Which operators carry a lower bound: one Si–H σ bond and one Si–Si σ bond of trisilane with its Si2–H7 and Si2–H8 bonds stretched to 1.75 Å

Trisilane (H₈Si₃, SMILES [SiH3][SiH2][SiH3], with its heavy atoms numbered from the left), with its Si2–H7 and Si2–H8 bonds stretched from 1.47 to 1.75 Å. Bond lengths in Å: Si2–Si3 2.31. We keep 4 electrons in 4 localized RHF/6-31G orbitals, and freeze the other 46. Filled in the mean field: 1 = σ(Si2–H8), 2 = σ(Si2–Si3). Empty: 3 = σ*(Si2–Si3), 4 = σ*(Si2–H8).

Let a_p and b_p remove an up and a down electron from orbital p, and E_pq = a_p†a_q + b_p†b_q. Then H = Σ h_pq E_pq + ½ Σ (pq|rs) (E_pq E_rs − δ_qr E_ps) is defined by these rounded integrals, with h_pq = h_qp and (pq|rs) = (qp|rs) = (rs|pq). Any others are set to zero. That can drop small repulsion integrals, apart from their mean field, which we add to h. With that and the rounding, this H is only a model of the active space. Energies are in millihartree.
h11 = −1485, h22 = −1523, h33 = −924, h44 = −1049, h12 = −86, h13 = −31, h14 = −15, h23 = −102, h24 = −52, h34 = −52
(11|11) = 498, (11|22) = 256, (11|33) = 246, (11|44) = 459, (22|22) = 469, (22|33) = 379, (22|44) = 281, (33|33) = 345, (33|44) = 264, (44|44) = 459
(12|12) = 10, (13|13) = 12, (14|14) = 126, (23|23) = 78, (24|24) = 18, (34|34) = 15
(11|12) = 18, (11|13) = −6, (11|14) = −76, (11|23) = 51, (11|24) = 29, (11|34) = 16, (22|12) = 5, (22|13) = 23, (22|14) = 52, (22|23) = 6, (22|34) = 9, (33|12) = 3, (33|13) = 15, (33|14) = 44, (33|34) = 4, (44|12) = 12, (44|13) = −5, (44|14) = −64, (44|23) = 58, (44|24) = 20, (44|34) = 10
(12|13) = 7, (12|14) = 6, (12|23) = 10, (12|24) = 12, (12|34) = 9, (13|14) = 9, (13|23) = −3, (13|24) = 8, (13|34) = 10, (14|23) = 17, (14|24) = −4, (14|34) = −7, (23|24) = 5, (23|34) = −2, (24|34) = 14

E₀ is the lowest energy of this finite-basis H for 4 electrons with total spin 0. ⟨H⟩ is linear in the moments γ_pq = ⟨E_pq⟩ and Γ(pq|rs) = ⟨E_pq E_rs⟩ − δ_qr γ_ps, the spin-free one- and two-electron reduced density matrices (RDMs). As H is real, we can take the state to be real, with γ_pq = γ_qp and Γ(pq|rs) = Γ(rs|pq) = Γ(qp|sr). Minimizing ⟨H⟩ over all values of the moments that meet a chosen set of necessary conditions is a semidefinite program, and gives a lower bound (the variational 2-RDM method, or bootstrap).

Our operators are the excitations E_pq, the triplet excitations M_pq = √6 b_p†a_q, the singlet pairs S_pq = b_q a_p + b_p a_q, the triplet pairs T_pq = √6 a_q a_p, the hole pairs S† and T†, and c_p = √2 a_p and c†. The square roots only clear fractions. Averaging a state over all directions of its spin leaves γ and Γ unchanged, so we always do so, for trial states too. Then γ and Γ determine the averages of our operators' products. Normal ordering gives
⟨E_pq†E_rs⟩ = δ_pr γ_qs + Γ(qp|rs)
⟨M_pq†M_rs⟩ = 3δ_pr γ_qs − Γ(qp|rs) − 2Γ(qs|rp)
⟨S_pq†S_rs⟩ = Γ(pr|qs) + Γ(ps|qr)
⟨T_pq†T_rs⟩ = Γ(pr|qs) − Γ(ps|qr)
For holes, add 2δ_pq w_rs + 2δ_rs w_pq − δ_ps w_rq − δ_rq w_ps to each Γ(pq|rs), where w = δ − γ.

The N-representability conditions that we impose are:
- Sum rules, two for the number of electrons and one for the total spin: R = Σ γ_pp − 4, R_pq = Σ_r Γ(pq|rr) − 3γ_pq and V_pq = Σ_r Γ(pr|rq) are zero.
- Box bounds: 0 ≤ γ_pp ≤ 2, 0 ≤ Γ(pp|qq) ≤ 4, and any other γ is within ±1 and Γ within ±2.
- ⟨A†A⟩ ≥ 0 for each single operator A above.
- The square O†O has ⟨O†O⟩ ≥ 0 for every real combination O of the operators in a chosen basis, so that their moment matrix ⟨A†B⟩ is positive semidefinite. It has a block for each type of operator, and the constant 1 counts as type E. Complete blocks give the P (S, T), Q (S†, T†) and G (E, M) conditions.

This H is small enough to diagonalize, so we do that first. To make a trial state, we take the main kets of the exact lowest state, and optimize and round their amplitudes. This trial state, which we don't normalize, gives an upper bound. In its kets, pq creates the singlet pair a_p†b_q† + a_q†b_p†, and pp creates a_p†b_p†.
ψ = 500|11 22⟩ − 68|22 44⟩ − 38|11 33⟩ + 6|12 34⟩ − 6|22 34⟩ − 5|11 44⟩ − 5|12 44⟩ + 5|33 44⟩ − 4|12 33⟩ − 4|22 33⟩ − 2|11 34⟩
Its energy is U ≈ −4069.429, and its correlation energy, counted from its first ket, is 24. The orbitals hold 1.96, 1.99, 0.01 and 0.04 electrons. By the gap we mean U minus the lower bound, and by a gain or loss a rise or fall of the lower bound. We also use E₀ to judge our progress and decide when to stop.

We start with all 73 operators in the basis. The bound is then −4070.044, and the gap is 0.615. Adding the T1 and T2 conditions as well, ⟨O†O + OO†⟩ ≥ 0 for every cubic O, would leave 0.070. The question is which of our operators the bound needs, if we let the gap grow to a limit of about 11. Choices are made before rounding, and ties or very near ties are broken arbitrarily. Gains, losses and computed bounds follow from the rounded gaps, so a very small gain or loss shows as zero. Moments, matrix entries, weights and other diagnostics are each rounded from unrounded values, so they can disagree in the last digits, or show as zero when small. Numbers are computed in floating point unless they are called proved. Proved bounds are rounded outwards, and the windows between them come from the printed numbers, as do percentages. By the minimizer we mean the optimal moments, taken near their analytic centre if they aren't unique.

Leaving aside the smallest blocks:
block | operators | gap without it | gap with no other block
E | 17 | 9.50 | 23.29
M | 16 | 2.312 | 16.87
S | 10 | 1.300 | 424
S† | 10 | 1.337 | 360
T | 6 | 0.615 | 3326
T† | 6 | 0.615 | 3326

The dual solution is a certificate: it writes ⟨H⟩ as the bound plus nonnegative terms, such as weighted squares. A term's slack is its value in ψ, so the slacks add up to the gap and show where the bound, or ψ, falls short. In a tight certificate, an operator's square can therefore have a large weight only if the operator nearly annihilates ψ. A certificate's split into squares isn't unique, so squares that we quote in different places can come from different splits.

These are some of the certificate's main squares:
weight | operator | slack
229 | E11 + E44 + 0.32 E21 − 2 + … | 0.21
196 | E23 + 0.16 E14 + 0.12 E24 − 0.08 E13 + … | 0.04
177 | E14 + 0.14 E41 + 0.13 E13 + 0.12 E21 + … | 0.06
87 | M22 + 0.62 M33 + 0.46 M11 − 0.34 M14 + … | 0.13
60 | S22† + 0.18 S11† + 0.15 S23† + 0.09 S14† + … | 0.03
43 | M14 + 0.46 M23 + 0.28 M11 − 0.24 M33 + … | 0.03
34 | S44 + 0.45 S34 + 0.33 S33 + 0.18 S23 + … | 0.02
32 | M23 + 0.42 M33 − 0.38 M11 − 0.12 M13 + … | 0.03
The sum E11 + E44 counts the electrons in σ(Si2–H8) and σ*(Si2–H8) together, and that number fluctuates much less than its parts: its variance is 0.0013 in ψ, against 0.073 for E11 alone.
Since E23 puts an electron into the nearly full σ(Si2–Si3), it nearly annihilates ψ, and its square averages to only 0.012 there.
To see why E14 and E41 go together, note that E14|22 44⟩ = E41|11 22⟩. These kets have amplitudes −68 and 500 in ψ, so they cancel in E14 + 0.14 E41. Its square averages to 0.00080 in ψ, against 0.037 for E14 alone.

We first remove the whole of blocks T, c and c†, which leaves a gap of 0.615. We then try removing each operator in turn, and drop E22, M12, M21, M34, M43, M44, S13, S24, S24†, S34†, T12†, T24† and T34†, which add little. That leaves a gap of 0.667. From here we remove one operator at a time. Removing an operator is like adding an infinite ε to its diagonal entry in the moment matrix. As ε grows, the bound falls at the rate Z, the operator's diagonal entry in the certificate's Gram matrix. But Z shrinks as other operators take over, at first over the range r = −Z/(dZ/dε). So Zr is a rough guide to the loss. It is usually too low, and far too low if the others can't take over fully. One extra solve gives Z and r for every operator, from the interior-point solver's Hessian on the central path at a barrier weight of gap/200. The first time, we try every removal by solving again. After that we try the four with the least Zr, five at random, and those that lost least when last tried. We take the one that loses least, and the tables show it with a random sample of the others that we tried.

Next we remove these, with the gap after each: M13 → 0.676; M42 → 0.693.

With 44 operators left, the gap is 0.693. We try 13 removals, and show 6.
operator | Z | r | Zr | loss
E24 | 12 | 0.0011 | 0.013 | 0.407
E33 | 0.42 | 0.046 | 0.019 | 0.045
S23 | 7.1 | 0.0012 | 0.009 | 0.054
S33 | 12 | 0.0022 | 0.026 | 0.799
S13† | 0.94 | 0.022 | 0.021 | 0.030
T13† | 0.49 | 0.062 | 0.030 | 0.045
We remove S13†, which puts a singlet pair into σ(Si2–H8) and σ*(Si2–Si3).
The new minimizer has γ44 = 0.0389 (0.0377 in ψ) and Γ(13|42) = −0.0003 (0.0001 in ψ; coefficient 16 in ⟨H⟩, counting every term with this moment). For A = S14†, B = S23† and C = S13†,
⟨A†A⟩ = 2 − γ11 − γ44 + Γ(11|44) + Γ(14|41) = 0.00091
⟨A†B⟩ = Γ(12|43) + Γ(13|42) = −0.00082, ⟨B†B⟩ = 2 − γ22 − γ33 + Γ(22|33) + Γ(23|32) = 0.00098
⟨A†C⟩ = −γ34 + Γ(11|34) + Γ(13|41) = −0.0035, ⟨B†C⟩ = −γ12 + Γ(12|33) + Γ(13|32) = −0.0019, ⟨C†C⟩ = 2 − γ11 − γ33 + Γ(11|33) + Γ(13|31) = 0.037
So O = A + 0.9B + 0.1C has ⟨O†O⟩ = −0.00044, against 0.00049 in ψ.

Next we remove M31, which leaves a gap of 0.759.

With 42 operators left, the gap is 0.759. We try 13 removals, and show 7.
operator | Z | r | Zr | loss
E33 | 0.45 | 0.038 | 0.017 | 0.047
E34 | 14 | 0.052 | 0.73 | 1.149
E42 | 0.041 | 1.3 | 0.053 | 0.105
M33 | 33 | 0.0067 | 0.22 | 0.266
S14 | 11 | 0.0010 | 0.011 | 0.140
S23 | 12 | 0.00080 | 0.010 | 0.057
S44† | 0.43 | 0.17 | 0.073 | 0.508
We remove E33, which counts the electrons in σ*(Si2–Si3).
The new minimizer has Γ(14|33) = 0.005 (0.000 in ψ; coefficient 88 in ⟨H⟩) and Γ(14|14) = −0.271 (−0.267 in ψ; coefficient 126 in ⟨H⟩). For A = E14, B = E33, C = E41 and D = E32,
⟨A†A⟩ = γ44 + Γ(14|41) = 0.03893
⟨A†B⟩ = Γ(14|33) = 0.00513, ⟨B†B⟩ = γ33 + Γ(33|33) = 0.0274
⟨A†C⟩ = Γ(14|14) = −0.27119, ⟨B†C⟩ = Γ(14|33) = 0.0051, ⟨C†C⟩ = γ11 + Γ(14|41) = 1.961
⟨A†D⟩ = Γ(14|23) = −0.0341, ⟨B†D⟩ = γ23 + Γ(23|33) = 0.001, ⟨C†D⟩ = Γ(14|32) = 0.007, ⟨D†D⟩ = γ22 + Γ(23|32) = 1.99
So O = A − 0.2B + 0.14C + 0.02D has ⟨O†O⟩ = −0.00035, against 0.0017 in ψ.

Next we remove S23, which leaves a gap of 0.829.

With 40 operators left, the gap is 0.829. We try 11 removals, and show 7.
operator | Z | r | Zr | loss
E43 | 29 | 0.023 | 0.67 | 2.67
M24 | 1.3 | 0.015 | 0.020 | 0.054
S12 | 0.038 | 1.0 | 0.038 | 0.053
S14 | 5.8 | 0.0038 | 0.022 | 0.229
S12† | 4.0 | 0.0067 | 0.027 | 0.066
T13† | 1.1 | 0.074 | 0.081 | 0.139
T23† | 23 | 0.0067 | 0.15 | 0.294
We remove S12, which takes a singlet pair from σ(Si2–H8) and σ(Si2–Si3).
The new minimizer has Γ(33|34) = 0.0023 (0.0004 in ψ; coefficient 8 in ⟨H⟩) and Γ(34|43) = −0.0022 (0.0007 in ψ; coefficient 15 in ⟨H⟩). For A = S33, B = S34, C = S22 and D = S12,
⟨A†A⟩ = 2Γ(33|33) = 0.0273
⟨A†B⟩ = 2Γ(33|34) = 0.0045, ⟨B†B⟩ = Γ(33|44) + Γ(34|43) = 0.0031
⟨A†C⟩ = 2Γ(23|23) = −0.315, ⟨B†C⟩ = 2Γ(23|24) = −0.036, ⟨C†C⟩ = 2Γ(22|22) = 3.97
⟨A†D⟩ = 2Γ(13|23) = 0.053, ⟨B†D⟩ = Γ(13|24) + Γ(14|23) = −0.057, ⟨C†D⟩ = 2Γ(12|22) = 0.00, ⟨D†D⟩ = Γ(11|22) + Γ(12|21) = 1.95
So O = A − B + 0.07C − 0.06D has ⟨O†O⟩ = −0.0044, against 0.0010 in ψ.

With 39 operators left, the gap is 0.882. We try 12 removals, and show 9.
operator | Z | r | Zr | loss
E13 | 22 | 0.0048 | 0.11 | 9.71
E21 | 26 | 0.029 | 0.75 | 2.35
E31 | 0.092 | 1.9 | 0.17 | 0.305
M24 | 0.79 | 0.011 | 0.009 | 0.025
S11† | 17 | 0.0041 | 0.070 | 0.752
S12† | 5.4 | 0.0064 | 0.035 | 0.079
S23† | 29 | 0.0038 | 0.11 | 0.272
T13† | 1.3 | 0.076 | 0.10 | 0.153
T14† | 30 | 0.0077 | 0.23 | 0.276
We remove M24, which moves an electron from σ*(Si2–H8) to σ(Si2–Si3) and flips its spin.
The new minimizer has Γ(22|24) = −0.0026 (0.0000 in ψ; coefficient 0 in ⟨H⟩). For A = M22, B = M24 and C = M33,
⟨A†A⟩ = 3γ22 − 3Γ(22|22) = 0.0025
⟨A†B⟩ = 3γ24 − 3Γ(22|24) = 0.0070, ⟨B†B⟩ = 3γ44 − 2Γ(22|44) − Γ(24|42) = 0.0106
⟨A†C⟩ = −Γ(22|33) − 2Γ(23|32) = −0.0013, ⟨B†C⟩ = −2Γ(23|34) − Γ(24|33) = −0.0045, ⟨C†C⟩ = 3γ33 − 3Γ(33|33) = 0.001
So O = A − 0.8B − 0.7C has ⟨O†O⟩ = −0.0046, against 0.0056 in ψ.

With 38 operators left, the gap is 0.907. We try 11 removals, and show 5.
operator | Z | r | Zr | loss
E32 | 1.5 | 1.1 | 1.7 | 3.11
S22 | 0.13 | 1.0 | 0.13 | 0.361
S12† | 4.2 | 0.0086 | 0.036 | 0.153
T13† | 1.2 | 0.077 | 0.092 | 0.148
T14† | 29 | 0.0076 | 0.22 | 0.271
We remove T13†, which puts a triplet pair into σ(Si2–H8) and σ*(Si2–Si3).
The new minimizer has γ44 = 0.0404 (0.0377 in ψ) and Γ(12|43) = −0.0022 (−0.0002 in ψ; coefficient 18 in ⟨H⟩). For A = T14†, B = T23† and C = T13†,
⟨A†A⟩ = 6 − 3γ11 − 3γ44 + Γ(11|44) − Γ(14|41) = 0.0023
⟨A†B⟩ = Γ(12|43) − Γ(13|42) = −0.0027, ⟨B†B⟩ = 6 − 3γ22 − 3γ33 + Γ(22|33) − Γ(23|32) = 0.003
⟨A†C⟩ = −3γ34 + Γ(11|34) − Γ(13|41) = −0.015, ⟨B†C⟩ = −3γ12 + Γ(12|33) − Γ(13|32) = −0.014, ⟨C†C⟩ = 6 − 3γ11 − 3γ33 + Γ(11|33) − Γ(13|31) = 0.11
So O = A + 0.9B + 0.2C has ⟨O†O⟩ = −0.0068, against 0.0017 in ψ.

With 37 operators left, the gap is 1.055. We try 10 removals, and show 6.
operator | Z | r | Zr | loss
E13 | 20 | 0.0035 | 0.070 | 9.56
M11 | 10 | 0.0041 | 0.041 | 0.215
M22 | 47 | 0.010 | 0.47 | 0.456
M32 | 0.32 | 0.95 | 0.30 | 0.871
S34 | 4.5 | 0.0051 | 0.023 | 0.293
S12† | 3.3 | 0.0082 | 0.027 | 0.155
We remove S12†, which puts a singlet pair into σ(Si2–H8) and σ(Si2–Si3).
The new minimizer has Γ(12|22) = 0.014 (0.002 in ψ; coefficient 10 in ⟨H⟩). For A = S12†, B = S22† and C = S33†,
⟨A†A⟩ = 2 − γ11 − γ22 + Γ(11|22) + Γ(12|21) = 0.005
⟨A†B⟩ = −2γ12 + 2Γ(12|22) = 0.021, ⟨B†B⟩ = 4 − 4γ22 + 2Γ(22|22) = 0.027
⟨A†C⟩ = 2Γ(13|23) = 0.05, ⟨B†C⟩ = 2Γ(23|23) = −0.31, ⟨C†C⟩ = 4 − 4γ33 + 2Γ(33|33) = 3.97
So O = A − B − 0.1C has ⟨O†O⟩ = −0.042, against 0.0034 in ψ.

With 36 operators left, the gap is 1.210. We try 11 removals, and show 7.
operator | Z | r | Zr | loss
E13 | 30 | 0.010 | 0.30 | 22.71
E23 | 208 | 0.013 | 2.7 | 29.6
M11 | 10 | 0.0040 | 0.040 | 0.276
M14 | 49 | 0.0071 | 0.35 | 4.54
M23 | 36 | 0.0055 | 0.20 | 1.136
S14 | 7.4 | 0.0036 | 0.027 | 0.186
S33 | 14 | 0.0054 | 0.076 | 0.688
We remove S14, which takes a singlet pair from σ(Si2–H8) and σ*(Si2–H8).
The new minimizer has Γ(13|43) = −0.0097 (0.000 in ψ; coefficient 20 in ⟨H⟩), Γ(11|44) = 0.002, Γ(12|42) = 0.001, Γ(14|41) = 0.000, Γ(22|22) = 1.99, Γ(23|23) = −0.160 and Γ(33|33) = 0.014. For O = S14 + S33 + 0.1 S22,
⟨O†O⟩ = [Γ(11|44) + Γ(14|41)] + 2Γ(33|33) + 0.02Γ(22|22) + 4Γ(13|43) + 0.4Γ(12|42) + 0.4Γ(23|23) = 0.002 + 0.028 + 0.040 − 0.039 + 0.000 − 0.064 = −0.033, against 0.0038 in ψ.

With 35 operators left, the gap is 1.396. We try 12 removals, and show 8.
operator | Z | r | Zr | loss
E12 | 15 | 0.11 | 1.7 | 15.84
E31 | 0.10 | 2.0 | 0.20 | 0.442
E41 | 4.7 | 0.50 | 2.4 | 6.77
M11 | 8.8 | 0.0031 | 0.027 | 0.174
S34 | 3.9 | 0.014 | 0.055 | 0.425
S11† | 16 | 0.0023 | 0.037 | 0.860
S14† | 23 | 0.0029 | 0.067 | 0.252
T14† | 15 | 0.0073 | 0.11 | 0.252
We remove M11, which flips the spin in σ(Si2–H8).
The new minimizer has this moment matrix. For A = M22 and B = M11,
⟨A†A⟩ = 3γ22 − 3Γ(22|22) = 0.002
⟨A†B⟩ = −Γ(11|22) − 2Γ(12|21) = −0.011, ⟨B†B⟩ = 3γ11 − 3Γ(11|11) = 0.003
So O = A + 0.9B has ⟨O†O⟩ = −0.015, against less than 0.0001 in ψ.

With 34 operators left, the gap is 1.570. We try 10 removals, and show 7.
operator | Z | r | Zr | loss
E13 | 44 | 0.012 | 0.53 | 26.70
E32 | 1.7 | 1.2 | 2.0 | 3.42
M14 | 37 | 0.0048 | 0.18 | 4.66
S22 | 0.12 | 0.52 | 0.062 | 0.253
S14† | 16 | 0.0029 | 0.046 | 0.182
S23† | 15 | 0.0028 | 0.042 | 0.062
T23† | 22 | 0.0042 | 0.092 | 0.219
We remove S23†, which puts a singlet pair into σ(Si2–Si3) and σ*(Si2–Si3).
The new minimizer has Γ(12|43) = −0.004 (0.000 in ψ; coefficient 18 in ⟨H⟩) and Γ(13|42) = −0.0026 (0.0001 in ψ; coefficient 16 in ⟨H⟩). For A = S14† and B = S23†,
⟨A†A⟩ = 2 − γ11 − γ44 + Γ(11|44) + Γ(14|41) = 0.001
⟨A†B⟩ = Γ(12|43) + Γ(13|42) = −0.0070, ⟨B†B⟩ = 2 − γ22 − γ33 + Γ(22|33) + Γ(23|32) = 0.001
So O = A + B has ⟨O†O⟩ = −0.012, against 0.0013 in ψ.

Next we remove S14†, which leaves a gap of 1.758.

With 32 operators left, the gap is 1.758. We try 8 removals.
operator | Z | r | Zr | loss
E23 | 218 | 0.023 | 5.0 | 33.4
E34 | 18 | 0.11 | 2.0 | 3.66
M22 | 26 | 0.0069 | 0.18 | 0.260
M33 | 17 | 0.0081 | 0.14 | 0.204
S22 | 0.10 | 0.56 | 0.056 | 0.204
S33 | 8.7 | 0.0032 | 0.028 | 0.376
S34 | 3.6 | 0.029 | 0.10 | 0.488
S11† | 20 | 0.0038 | 0.076 | 0.946
We remove S22, which takes a singlet pair from σ(Si2–Si3).
The new minimizer has Γ(33|34) = −0.0066 (0.000 in ψ; coefficient 8 in ⟨H⟩), Γ(23|24) = −0.029 (−0.008 in ψ; coefficient 10 in ⟨H⟩), Γ(22|22) = 1.98, Γ(23|23) = −0.165, Γ(33|33) = 0.0143, Γ(33|44) = 0.022 and Γ(34|43) = −0.007. For O = S33 + 0.7 S34 + 0.1 S22,
⟨O†O⟩ = 2Γ(33|33) + 0.49[Γ(33|44) + Γ(34|43)] + 0.02Γ(22|22) + 2.8Γ(33|34) + 0.4Γ(23|23) + 0.28Γ(23|24) = 0.0286 + 0.0074 + 0.0396 − 0.0185 − 0.0660 − 0.0081 = −0.0170, against 0.0030 in ψ.

With 31 operators left, the gap is 1.962. We try 11 removals, and show 6.
operator | Z | r | Zr | loss
E13 | 35 | 0.046 | 1.6 | 29.5
E41 | 5.4 | 1.2 | 6.5 | 8.05
M14 | 29 | 0.011 | 0.32 | 4.84
M22 | 34 | 0.0092 | 0.31 | 0.393
S33 | 1.3 | 0.055 | 0.072 | 0.222
S44 | 14 | 0.014 | 0.20 | 0.537
We remove S33, which takes a singlet pair from σ*(Si2–Si3).
The new minimizer has Γ(34|34) = −0.012 (0.004 in ψ; coefficient 15 in ⟨H⟩), Γ(13|13) = −0.059 (−0.02 in ψ; coefficient 12 in ⟨H⟩), Γ(11|11) = 1.96, Γ(14|14) = −0.277, Γ(33|33) = 0.014 and Γ(44|44) = 0.040. For O = S44 + 0.8 S33 + 0.2 S11,
⟨O†O⟩ = 2Γ(44|44) + 1.28Γ(33|33) + 0.08Γ(11|11) + 3.2Γ(34|34) + 0.8Γ(14|14) + 0.64Γ(13|13) = 0.080 + 0.018 + 0.157 − 0.038 − 0.222 − 0.038 = −0.043, against 0.035 in ψ.

With 30 operators left, the gap is 2.184. We try 9 removals, and show 6.
operator | Z | r | Zr | loss
M22 | 37 | 0.010 | 0.37 | 0.443
S11 | 0.31 | 0.33 | 0.10 | 0.370
S34 | 2.3 | 0.027 | 0.062 | 0.367
S44 | 13 | 0.0072 | 0.094 | 0.373
S11† | 39 | 0.014 | 0.55 | 1.35
T23† | 14 | 0.0067 | 0.094 | 0.176
We remove T23†, which puts a triplet pair into σ(Si2–Si3) and σ*(Si2–Si3).
The new minimizer has Γ(12|43) = −0.010 (0.000 in ψ; coefficient 18 in ⟨H⟩) and γ33 = 0.016 (0.013 in ψ). For A = T14† and B = T23†,
⟨A†A⟩ = 6 − 3γ11 − 3γ44 + Γ(11|44) − Γ(14|41) = 0.001
⟨A†B⟩ = Γ(12|43) − Γ(13|42) = −0.012, ⟨B†B⟩ = 6 − 3γ22 − 3γ33 + Γ(22|33) − Γ(23|32) = 0.002
So O = A + B has ⟨O†O⟩ = −0.021, against 0.0038 in ψ.

Next we remove these, with the gap after each: T14† → 2.360; S11 → 2.706.

With 27 operators left, the gap is 2.706. We try 10 removals, and show 9.
operator | Z | r | Zr | loss
E13 | 51 | 0.017 | 0.87 | 73.2
E24 | 59 | 0.020 | 1.2 | 66.2
E34 | 12 | 0.21 | 2.5 | 25.27
E44 | 229 | 0.045 | 10 | 272.5
M22 | 33 | 0.0073 | 0.24 | 0.40
M23 | 30 | 0.013 | 0.39 | 2.41
M33 | 15 | 0.017 | 0.26 | 0.35
S34 | 8.1 | 0.036 | 0.29 | 0.190
S44 | 1.9 | 0.15 | 0.29 | 0.190
We remove S34, which takes a singlet pair from σ*(Si2–Si3) and σ*(Si2–H8).
The new minimizer has Γ(34|44) = −0.034 (0.00 in ψ; coefficient 20 in ⟨H⟩), Γ(33|44) = 0.024, Γ(34|43) = −0.005 and Γ(44|44) = 0.040. For O = S34 + 0.6 S44,
⟨O†O⟩ = [Γ(33|44) + Γ(34|43)] + 0.72Γ(44|44) + 2.4Γ(34|44) = 0.019 + 0.029 − 0.082 = −0.034, against 0.035 in ψ.

Next we remove these, with the gap after each: S44 → 2.896; M33 → 3.25.

With 24 operators left, the gap is 3.25. We try 8 removals, and show 7.
operator | Z | r | Zr | loss
1 | 894 | 0.010 | 8.9 | 313
E34 | 16 | 0.16 | 2.6 | 32.9
E42 | 0.18 | 1.9 | 0.34 | 0.66
M14 | 46 | 0.021 | 1.0 | 7.92
M32 | 0.36 | 1.4 | 0.50 | 0.82
S11† | 21 | 0.0074 | 0.16 | 0.72
S44† | 0.61 | 0.39 | 0.24 | 1.64
We remove E42, which moves an electron from σ(Si2–Si3) to σ*(Si2–H8). That makes E41 matter more: its loss rises from 9.98 to 25.95.

With 23 operators left, the gap is 3.91. We try 10 removals, and show 8.
operator | Z | r | Zr | loss
E21 | 64 | 0.025 | 1.6 | 37.5
E31 | 0.26 | 2.6 | 0.68 | 1.17
E32 | 2.1 | 1.3 | 2.7 | 23.57
M22 | 12 | 0.0039 | 0.047 | 56.0
M32 | 0.29 | 1.5 | 0.44 | 0.73
S11† | 23 | 0.0082 | 0.19 | 1.10
S33† | 0.71 | 1.3 | 0.92 | 1.90
S44† | 0.76 | 0.49 | 0.37 | 35.8
We remove M32, which moves an electron from σ(Si2–Si3) to σ*(Si2–Si3) and flips its spin. That makes S33† matter more: its loss rises from 1.90 to 6.23.

With 22 operators left, the gap is 4.64. We try 11 removals, and show 6.
operator | Z | r | Zr | loss
E32 | 2.4 | 1.4 | 3.4 | 25.00
E41 | 5.7 | 1.4 | 8.0 | 26.7
M23 | 5.8 | 0.11 | 0.64 | 25.4
M41 | 1.1 | 1.9 | 2.1 | 2.73
S11† | 17 | 0.0090 | 0.15 | 1.11
S22† | 90 | 0.056 | 5.0 | 41.0
We remove S11†, which puts a singlet pair into σ(Si2–H8).

Every removal that we try now would take the gap past our limit, so we stop. A check of all the removals shows that the cheapest, of S33†, would raise it to 11.41. We end with these 21 operators, for which the bound is −4075.18 and the gap is 5.75:
Block E: all but E22, E33 and E42
Block M: M14, M22, M23, M41
Block S†: S22†, S33†, S44†

Losses don't add. Two operators that can stand in for each other lose more together than the sum, and two that need each other lose less. We try a random 40 of the 158 pairs that share an orbital or a block. These are the three that lose most relative to the sum, the two that lose least, and three more at random:
A | B | without A | without B | without both
E11 | M41 | 569 | 12.45 | 571
E14 | M41 | 109.1 | 12.45 | 326
E21 | E34 | 57.0 | 38.0 | 129.0
E23 | S33† | 88.3 | 5.66 | 229.1
E24 | E43 | 431 | 96.6 | 467
E31 | E34 | 24.5 | 38.0 | 103.1
E41 | M14 | 26.7 | 20.02 | 257.4
S22† | S44† | 40.0 | 35.3 | 40.0

For comparison, a greedy search upwards from an empty basis picks these, with the gap after each: S12, S13, S24 and S34 → 2122; S14 → 1899; S11, S23 and S44 → 1065; S22 → 830; S33 → 424; T12, T14 and T34 → 279.5; T13 → 247.2; T23 → 197.7; T24 → 107.4; S11† and S14† → 81.5; S12† → 43.4; S13† → 33.2; S22† → 23.51.

For a proof in whole numbers, we take the conditions that we chose, and leave out operators or split blocks wherever that loses little. We then search for whole numbers near their sum-of-squares certificate for 10⟨H⟩, by lattice reduction and simulated annealing, having found nothing good enough for 2⟨H⟩ or 4⟨H⟩. Each Gram matrix Z below is given by its lower triangle. It is positive semidefinite, since in Gaussian elimination every pivot is positive, and so Σ Z_AB ⟨A†B⟩ ≥ 0.

1: 9813
E14: 1513 2604
E11: −4900 −763 2447
E44: −4369 −661 2182 1994
E23: −905 366 449 514 1328
E13: 348 131 −181 −246 −49 833
E24: −586 −60 290 200 100 80 832
E43: 735 −68 −375 −318 −26 407 140 682
E21: −1258 54 623 528 167 67 274 142 510
E12: 982 60 −493 −438 67 75 120 260 50 256
E34: −898 21 445 378 −20 77 147 65 242 −52 173
E41: 244 399 −123 −105 70 31 −40 −11 0 6 −2 63
E32: −109 68 54 59 142 −15 50 0 33 13 6 10 18
E31: 57 59 −29 −34 −15 60 16 23 2 3 7 9 −1 6
Pivots: 9813, 2371, 0.22, 48, 872, 459, 657, 169, 128, 12, 6.8, 0.13, 0.12, 0.02

M22: 572
M14: −94 495
M23: −20 206 95
M41: 14 −77 −32 12
Pivots: 572, 480, 8.6, 0.02

S22†: 1101
S33†: 124 14
S44†: 45 5 2
Pivots: 1101, 0.03, 0.03

Sum rules: −6612 R + 500 R11 + 60 R12 + 460 R13 + 880 R14 + 2068 R22 + 14 R23 + 1900 R33 + 180 R34 + 740 R44 − 457 V11 + 40 V12 − 160 V13 − 628 V14 − 209 V22 − 14 V23 − 262 V33 − 100 V34 − 443 V44
Subtract the averages of all these from 10⟨H⟩. For example, these coefficients of 10⟨H⟩ split as follows:
γ12: −1720 = −1540 (E) − 180 (sum rules)
Γ(12|21): 100 = 766 (E) − 666 (sum rules)
Γ(13|14): 180 = 180 (E)
Γ(14|14): 1260 = 798 (E) + 462 (M)
Γ(14|23): 340 = 276 (E) + 64 (M)
Γ(23|23): 780 = 284 (E) + 496 (S†)
Γ(24|42): 180 = 832 (E) − 652 (sum rules)
The remainder is −40729 − 8Γ(11|22) + 60Γ(11|33) + 12Γ(22|33) + 2Γ(22|44) + 59Γ(33|33), which by the box bounds is at least −40761.
So E₀ ≥ −40761/10. The computed bound was −4075.18, so this shorter proof gives up 0.92.

With the trial state, we have proved −4076.10 ≤ E₀ ≤ −4069.42, a window of 6.68, or 28% of ψ's correlation energy. Our earlier diagonalization gave E₀ ≈ −4069.50, so the lower bound is off by 6.60 and the upper by 0.08.